Two-electron density-matrix bounds for the H₆²⁺ star at 1 Å, (4e, 6o)

The 6 protons are one at the centre (last) and 5 equally spaced on a circle of radius 1 Å about it. H is the Coulomb Hamiltonian of 4 electrons in the 6 natural orbitals of a ¹B₂ CASSCF/cc-pVDZ solution. This finite model is defined by its integrals in double precision, and its lower bounds say nothing about the continuum.

Orbitals (C2v labels; main atomic weights):
1 (a₁): σ; H6 1s 44%, H3/H4 1s 21%, H2/H5 1s 20%
2 (b₂): nonbonding; H2/H5 1s 77%, H3/H4 1s 20%
3 (a₁): nonbonding; H3/H4 1s 47%, H1 1s 46%
4 (a₁): nonbonding; H2/H5 1s 49%, H1 1s 32%
5 (a₁): σ*; H6 1s 54%, H2/H5 1s 18%
6 (b₂): nonbonding; H3/H4 1s 73%, H2/H5 1s 21%

The determinant Φ with occupations |220000⟩ lies at −1.8823 hartree. E is H's lowest singlet eigenvalue, in millihartree (mEh) from there, and −E will be called the correlation energy. How closely does each positivity condition bound E, and what does it forbid?

Energy bounds are rounded outwards (lower ones down, upper ones up). The gaps and percentages that follow come from the printed numbers.

⟨H⟩ is linear in the one- and two-electron density matrices (the moments), so its minimum under conditions that every state obeys is a lower bound, here certified in interval arithmetic. The minimizing moments are called the optimum. With annihilators a, occupations n = a†a and their total N, ⟨B†B⟩ ≥ 0 for any linear combination B of monomials aa (D), a†a† (Q) or a†a (G). For aaa (T1) or a†aa (T2), the three-electron terms cancel in ⟨B†B + BB†⟩ ≥ 0. The moments are spin-invariant, and obey the sum rules ⟨X(N − 4)⟩ = ⟨XS_z⟩ = 0 for X = 1 or a†a. So the 4 electrons form 3 singlet and 3 triplet pairs, and the 8 holes 10 and 18. The 204 distinct moments fill blocks of these sizes.
operators | A₁ | B₂
D, Q, spin 0 | 13 | 8
D, Q, spin 1 | 7 | 8
G, spin 0 | 20 | 16
G, spin 1 | 20 | 16
T1, spin 1/2 | 36 | 34
T1, spin 3/2 | 8 | 12
T2, spin 1/2 | 112 | 104
T2, spin 3/2 | 44 | 46

Full CI (48 ¹B₂ functions) gives a state Ψ with the leading weights |211000⟩ 0.955, |111100⟩ 0.033, |200011⟩ 0.0054, |011020⟩ 0.0027, |011200⟩ 0.0019, |011002⟩ 0.00063 and occupations 1.955, 0.994, 0.994, 0.037, 0.011, 0.008. By symmetry Φ has no weight in it, so the correlation energy here includes a change of configuration. Ψ proves E ≤ −138.416 and is numerically exact, so a lower bound's gap to that is its own slack.

In the ladder, Pauli caps each spin orbital at one electron. An eigenvalue is the least value of a condition's mean square over B with coefficients of norm 1, and the last column has those below −10⁻⁵ of the next two conditions, at each optimum.
conditions | E ≥ | gap | gap over −E | seconds | eigenvalues
D | −599 | 460.584 | 333% | 0.03 | Q −0.56, G −1.1
D+Pauli | −599 | 460.584 | 333% | 0.03 | Q −0.56, G −1.1
DQ | −262.2 | 123.784 | 89% | 0.04 | G −0.22, T1 −0.17
DG | −156.05 | 17.634 | 13% | 0.06 | Q −0.049, T1 −0.053
DQG | −152.60 | 14.184 | 10% | 0.07 | T1 −0.0087, T2 −0.016
DQG+T1 | −148.65 | 10.234 | 7.4% | 0.1 | T2 −0.0074
DQG+T2 | −138.906 | 0.490 | 0.35% | 0.6 | –
DQG+T1+T2 | −138.906 | 0.490 | 0.35% | 0.6 | –

The D+Pauli optimum violates Q, for example on orbitals 1 [σ] and 2 [nonbonding]. Take B₁ = a†₂↑a†₂↓ and B₂ = a†₁↑a†₁↓.
rounded mean of | Ψ | D+Pauli
B₁†B₁ = (1−n₂↑)(1−n₂↓) = 1 − n₂↑ − n₂↓ + n₂↑n₂↓ | 0.006 | 0.732
B₂†B₂ = (1−n₁↑)(1−n₁↓) = 1 − n₁↑ − n₁↓ + n₁↑n₁↓ | 0.006 | 0.497
B₁†B₂ = a₂↓a₂↑a†₁↑a†₁↓ = a†₁↑a†₁↓a₂↓a₂↑ | 0.000 | −1.054
In the last column the cross term's size exceeds the Cauchy–Schwarz limit √(0.732×0.497) = 0.603. For B = B₁ + B₂, ⟨B†B⟩ = 0.732 + 0.497 − 2×1.054 = −0.879, against 0.012 in Ψ. In all, Q closes 73% of the D+Pauli gap. Imposing this 2×2 block alone gives E ≥ −588, or 3.3% of the gain from Q. All of Q on these 2 orbitals gives E ≥ −565, or 10% of that gain.

The DQ optimum violates G, for example on orbitals 1 [σ] and 2, 3, 6 [nonbonding]. Take B₁ = a†₁↑a₂↓ and B₂ = a†₃↑a₆↓.
rounded mean of | Ψ | DQ
B₁†B₁ = (1−n₁↑)n₂↓ = n₂↓ − n₁↑n₂↓ | 0.006 | 0.030
B₂†B₂ = (1−n₃↑)n₆↓ = n₆↓ − n₃↑n₆↓ | 0.004 | 0.025
B₁†B₂ = a†₂↓a₁↑a†₃↑a₆↓ = a†₂↓a†₃↑a₆↓a₁↑ | 0.000 | 0.135
In the last column the cross term's size exceeds the Cauchy–Schwarz limit √(0.030×0.025) = 0.027. For B = B₁ − B₂, ⟨B†B⟩ = 0.030 + 0.025 − 2×0.135 = −0.215, against 0.010 in Ψ. In all, G closes 89% of the DQ gap. Imposing this 2×2 block alone gives E ≥ −256.2, or 5.5% of the gain from G. All of G on these 4 orbitals gives E ≥ −249.2, or 12% of that gain.

The DG optimum violates Q, for example on orbitals 1 [σ] and 2, 3 [nonbonding]. Take B₁ = a†₃↑a†₃↓, B₂ = a†₂↑a†₂↓ and B₃ = a†₁↑a†₁↓.
rounded mean of | Ψ | DG
B₁†B₁ = (1−n₃↑)(1−n₃↓) = 1 − n₃↑ − n₃↓ + n₃↑n₃↓ | 0.006 | 0.083
B₂†B₂ = (1−n₂↑)(1−n₂↓) = 1 − n₂↑ − n₂↓ + n₂↑n₂↓ | 0.006 | 0.082
B₃†B₃ = (1−n₁↑)(1−n₁↓) = 1 − n₁↑ − n₁↓ + n₁↑n₁↓ | 0.006 | 0.017
B₁†B₂ = a₃↓a₃↑a†₂↑a†₂↓ = a†₂↑a†₂↓a₃↓a₃↑ | 0.000 | −0.071
B₁†B₃ = a₃↓a₃↑a†₁↑a†₁↓ = a†₁↑a†₁↓a₃↓a₃↑ | 0.000 | −0.041
B₂†B₃ = a₂↓a₂↑a†₁↑a†₁↓ = a†₁↑a†₁↓a₂↓a₂↑ | 0.000 | −0.041
For B = B₁ + B₂ + B₃, the last column gives ⟨B†B⟩ = 0.083 + 0.082 + 0.017 − 2×0.071 − 2×0.041 − 2×0.041 = −0.124, against 0.018 in Ψ. In all, Q closes 20% of the DG gap. Imposing this 3×3 block alone gives E ≥ −153.78, or 66% of the gain from Q. All of Q on these 3 orbitals gives E ≥ −153.76, or 66% of that gain.

The DQG optimum violates T1, for example on orbitals 1 [σ], 2, 4 [nonbonding] and 5 [σ*]. Take B₁ = a₅↑a₄↓a₂↑, B₂ = a₅↑a₄↑a₂↓, B₃ = a₅↑a₂↑a₁↓ and B₄ = a₅↑a₂↓a₁↑ (braces are anticommutators).
rounded mean of | Ψ | DQG
{B₁†, B₁} = n₂↑n₄↓n₅↑ + (1−n₂↑)(1−n₄↓)(1−n₅↑) = 1 − n₂↑ − n₄↓ − n₅↑ + n₂↑n₄↓ + n₂↑n₅↑ + n₄↓n₅↑ | 0.4948 | 0.4949
{B₂†, B₂} = n₂↓n₄↑n₅↑ + (1−n₂↓)(1−n₄↑)(1−n₅↑) | 0.4949 | 0.4944
{B₃†, B₃} = n₁↓n₂↑n₅↑ + (1−n₁↓)(1−n₂↑)(1−n₅↑) | 0.0153 | 0.0127
{B₄†, B₄} = n₁↑n₂↓n₅↑ + (1−n₁↑)(1−n₂↓)(1−n₅↑) | 0.0154 | 0.0124
{B₁†, B₂} = [n₅↑ + (1−n₅↑)]a†₂↑a†₄↓a₄↑a₂↓ = a†₂↑a†₄↓a₄↑a₂↓ | −0.0109 | −0.0105
{B₁†, B₃} = −[n₂↑n₅↑ − (1−n₂↑)(1−n₅↑)]a†₄↓a₁↓ = (1 − n₂↑ − n₅↑)a†₄↓a₁↓ | 0.0376 | 0.0391
{B₁†, B₄} = [n₅↑ + (1−n₅↑)]a†₂↑a†₄↓a₂↓a₁↑ = a†₂↑a†₄↓a₂↓a₁↑ | −0.0751 | −0.0682
{B₂†, B₃} = [n₅↑ + (1−n₅↑)]a†₂↓a†₄↑a₂↑a₁↓ = a†₂↓a†₄↑a₂↑a₁↓ | −0.0751 | −0.0682
{B₂†, B₄} = −[n₂↓n₅↑ − (1−n₂↓)(1−n₅↑)]a†₄↑a₁↑ = (1 − n₂↓ − n₅↑)a†₄↑a₁↑ | 0.0376 | 0.0391
{B₃†, B₄} = [n₅↑ + (1−n₅↑)]a†₁↓a†₂↑a₂↓a₁↑ = a†₁↓a†₂↑a₂↓a₁↑ | −0.0110 | −0.0076
For B = B₁ − B₂ − 4B₃ + 4B₄, the last column gives ⟨B†B + BB†⟩ = 0.4949 + 0.4944 + 16×0.0127 + 16×0.0124 + 2×0.0105 − 8×0.0391 − 8×0.0682 − 8×0.0682 − 8×0.0391 + 32×0.0076 = −0.0617, against 0.0515 in Ψ. In all, T1 closes 28% of the DQG gap. Imposing this 4×4 block alone gives E ≥ −152.54, or 1.5% of the gain from T1. All of T1 on these 4 orbitals gives E ≥ −152.54, or 1.5% of that gain.

The DQG optimum violates T2, for example on orbitals 2, 3 [nonbonding], 5 [σ*] and 6 [nonbonding]. Take B₁ = a†₃↑a₆↑a₅↑ and B₂ = a†₅↓a₅↑a₂↓.
rounded mean of | Ψ | DQG
{B₁†, B₁} = (1−n₃↑)n₅↑n₆↑ + n₃↑(1−n₅↑)(1−n₆↑) = n₃↑ − n₃↑n₅↑ − n₃↑n₆↑ + n₅↑n₆↑ | 0.4952 | 0.4954
{B₂†, B₂} = n₂↓n₅↑(1−n₅↓) + (1−n₂↓)(1−n₅↑)n₅↓ | 0.0030 | 0.0005
{B₁†, B₂} = −[n₅↑ + (1−n₅↑)]a†₅↓a†₆↑a₃↑a₂↓ = −a†₅↓a†₆↑a₃↑a₂↓ | −0.0360 | −0.0415
In the last column the cross term's size exceeds the Cauchy–Schwarz limit √(0.4954×0.0005) = 0.0157. For B = B₁ + 8B₂, ⟨B†B + BB†⟩ = 0.4954 + 64×0.0005 − 16×0.0415 = −0.1366, against 0.1112 in Ψ. In all, T2 closes 97% of the DQG gap. Imposing this 2×2 block alone gives E ≥ −151.98, or 4.5% of the gain from T2. All of T2 on these 4 orbitals gives E ≥ −150.91, or 12% of that gain.

T2 closes 95% of the DQG+T1 gap. Its eigenvalue −0.0074 at that optimum belongs to B = 0.49 n₅↑a₁↑ + 0.44 n₅↓a₁↑ − 0.36 n₆↓a₁↑ − 0.29 n₆↑a₁↑ − 0.27 n₄↑a₁↑ + …

The optima's moments, here and above, are uncertified. In this selection, n with no arrow counts both spins, and S is an orbital's spin.
rounded mean of | Ψ | DQG+T1+T2 | DQG+T1 | DQG | DQ
n₁ | 1.955 | 1.954 | 1.946 | 1.944 | 1.860
n₂ | 0.994 | 0.994 | 0.993 | 0.985 | 0.993
n₃ | 0.994 | 0.994 | 0.984 | 0.988 | 0.976
n₄ | 0.037 | 0.037 | 0.041 | 0.041 | 0.055
n₅ | 0.011 | 0.012 | 0.015 | 0.018 | 0.021
n₆ | 0.008 | 0.009 | 0.020 | 0.025 | 0.094
a†₅↑a†₅↓a₁↓a₁↑ | −0.051 | −0.052 | −0.076 | −0.087 | −0.085
a†₄↑a†₄↓a₁↓a₁↑ | −0.042 | −0.043 | −0.059 | −0.052 | −0.054
a†₆↑a†₆↓a₁↓a₁↑ | −0.025 | −0.025 | −0.037 | −0.044 | −0.043
S₂·S₃ | −0.712 | −0.705 | −0.628 | −0.603 | −0.650
S₁·S₂ | −0.017 | −0.017 | −0.016 | −0.011 | −0.005

So −138.906 ≤ E ≤ −138.416.